Temple and Schur bounds for V₃Cr₂ as a 5-site fragment of the triangular lattice

Sites 1, 3, 4 are V⁴⁺ (s = 1/2); sites 2, 5 are Cr³⁺ (s = 3/2). H = Σ J Sᵢ·Sⱼ over 6 bonds (model values, cm⁻¹):
J = 60 on 3–4
J = 50 on 1–3
J = 35 on 3–5
J = 30 on 1–2
J = 25 on 2–4
J = 20 on 2–3
Bound E(S), the lowest energy of total spin S, and find the ground state's spin.

Bounds are rounded outwards (lower ones down, upper ones up), and the squared elements w and the terms of Schur's sum are rounded up. Errors and differences come from the printed numbers.

With S(…) summing spins, H is H₀ = 25 S(1,4)·S₂ + 35 S(1,2,4,5)·S₃ plus V = 5 S₁·S₂ + 15 S₁·S₃ − 15 S₂·S₃ + 25 S₃·S₄. If S(1,4), S(1,2,4) and S(1,2,4,5) have spins a, b and c, H₀ has Kambe's levels ε = −12.5 a(a+1) + 12.5 b(b+1) − 17.5 c(c+1) + 17.5 S(S+1) − 60. Piece by piece,
  15 S₃·S(1,4) ≥ −15×(1/2)×(1 + 1) = −15
  5 S₁·S₂ ≥ −5×(1/2)×(3/2 + 1) = −6.25
  −15 S₂·S₃ ≥ −15×(3/2)×(1/2) = −11.25
  10 S₃·S₄ ≥ −10×(1/2)×(1/2 + 1) = −7.5
Pairs in several pieces get their full J: 15 + 10 = 25 on 3–4. So V ≥ −15 − 6.25 − 11.25 − 7.5 = −40.

By Weyl, a sector's nth level is at least its nth ε − 40; ρ is this bound for n = 2. Its first Kambe state has ⟨H⟩ = η ≥ E, where each bond of V adds J × projection factors × the dot product of the groups it joins. V's squared elements w to other states follow from 6j symbols, and only nonzero ones are listed. Temple gives E ≥ η − Σw/(ρ − η) if η < ρ. The Schur complement gives E ≥ L if L < ρ and Σ w/(ε − 40 − L) ≤ η − L.

S = 1/2, 6 multiplets: (a, b, c) = (1, 1/2, 1) at ε = −97.5, (1, 3/2, 1) at −60, (0, 3/2, 1) at −35, (1, 3/2, 0) at −25, …
  η = −97.5 + 5×(1/2)×(−5/2) + 15×(1/12)×(−1) − 15×(−5/12)×(−1) + 25×(1/12)×(−1) = −340/3, between −113.334 and −113.333, and ρ = −100.
  To (1, 3/2, 1) at −60: w = (15 + 2×15 + 25)²×25/288 < 425.4
  To (0, 3/2, 1) at −35: w = (15 − 25)²×5/96 < 5.209
  To (1, 3/2, 0) at −25: w = (15 + 2×15 + 25)²×5/96 < 255.3
  To (0, 3/2, 0) at 0: w = (15 − 25)²×1/32 = 3.125
  Temple: E ≥ −113.334 − 689.034/13.333 ≥ −165.02, worse than Weyl's −137.5.
  Schur: L = −131.04 works, as 425.4/31.04 + 5.209/56.04 + 255.3/66.04 + 3.125/91.04 ≤ 13.705 + 0.093 + 3.866 + 0.035 = 17.699 ≤ 17.706.

S = 3/2, 8 multiplets: (a, b, c) = (1, 1/2, 2) at ε = −115, (1, 3/2, 2) at −77.5, (0, 3/2, 2) at −52.5, (1, 1/2, 1) at −45, …
  η = −115 + 5×(1/2)×(−5/2) + 15×(−1/12)×(−3/2) − 15×(5/12)×(−3/2) + 25×(−1/12)×(−3/2) = −106.875, and ρ = −117.5.
  To (1, 3/2, 2) at −77.5: w = (15 + 2×15 + 25)²×5/128 < 191.41
  To (0, 3/2, 2) at −52.5: w = (15 − 25)²×3/128 < 2.3438
  To (1, 1/2, 1) at −45: w = (15 + 5×15 + 25)²×5/192 < 344.41
  To (1, 3/2, 1) at −7.5: w = (15 + 2×15 + 25)²×5/384 < 63.803
  To (0, 3/2, 1) at 17.5: w = (15 − 25)²×1/128 = 0.78125
  Temple fails, as η ≥ ρ.
  Schur: L = −130.29 works, as 191.41/12.79 + 2.3438/37.79 + 344.41/45.29 + 63.803/82.79 + 0.78125/107.79 ≤ 14.9656 + 0.0621 + 7.6046 + 0.7707 + 0.0073 = 23.4103 ≤ 23.415.

S = 5/2, 7 multiplets: (a, b, c) = (1, 3/2, 3) at ε = −95, (0, 3/2, 3) at −70, (1, 5/2, 3) at −32.5, (1, 1/2, 2) at −27.5, …
  η = −95 + 5×(1/2)×(−1) + 15×(1/15)×(−2) − 15×(11/30)×(−2) + 25×(1/15)×(−2) = −551/6, between −91.834 and −91.833, and ρ = −110.
  To (0, 3/2, 3) at −70: w = (15×5 − 4×15 + 4×25)²×1/240 < 55.11
  To (1, 5/2, 3) at −32.5: w = (15 + 2×15 + 25)²×1/100 = 49
  To (1, 1/2, 2) at −27.5: w = (15 + 2×15 + 25)²×35/288 < 595.5
  To (1, 3/2, 2) at 10: w = (2×15 − 11×15 + 2×25)²×7/3600 < 14.05
  To (0, 3/2, 2) at 35: w = (15 − 25)²×7/240 < 2.917
  To (1, 5/2, 2) at 72.5: w = (15 + 2×15 + 25)²×1/800 = 6.125
  Temple fails, as η ≥ ρ.
  Schur: L = −115.55 works, as 55.11/5.55 + 49/43.05 + 595.5/48.05 + 14.05/85.55 + 2.917/110.55 + 6.125/148.05 ≤ 9.93 + 1.139 + 12.394 + 0.165 + 0.027 + 0.042 = 23.697 ≤ 23.716.

Diagonalization certifies −122.5239 ≤ E(1/2) ≤ −122.5238. Errors from that upper end, relative to η − E ≈ −113.333 + 122.5238 = 9.1908, with Schur and Ritz keeping the lowest Kambe states exactly:
  Weyl: ≥ −137.5 (163%)
  Temple: ≥ −165.02 (462%)
  1 state: ≥ −131.04 (93%), ≤ −113.333 (100%)
  2 states: ≥ −124.02 (16%), ≤ −120.34 (24%)
  3 states: ≥ −123.87 (15%), ≤ −120.52 (22%)
  5 states: ≥ −122.5338 (0.11%), ≤ −122.506 (0.19%)
Second-order perturbation theory, −113.333 − 425.4/37.5 − 5.209/62.5 − 255.3/72.5 − 3.125/97.5 ≈ −128.31, is too low by 63% of η − E.

For other spins Weyl gives E(7/2) ≥ −90 from (1, 5/2, 4), E(9/2) ≥ 67.5 from (1, 5/2, 4). That leaves S = 1/2 and 3/2 open. With every sector diagonalized, E(1/2) ≤ −122.5238 and any other spin has E ≥ −120.977, so 1/2 is lowest, by at least 1.5468 cm⁻¹.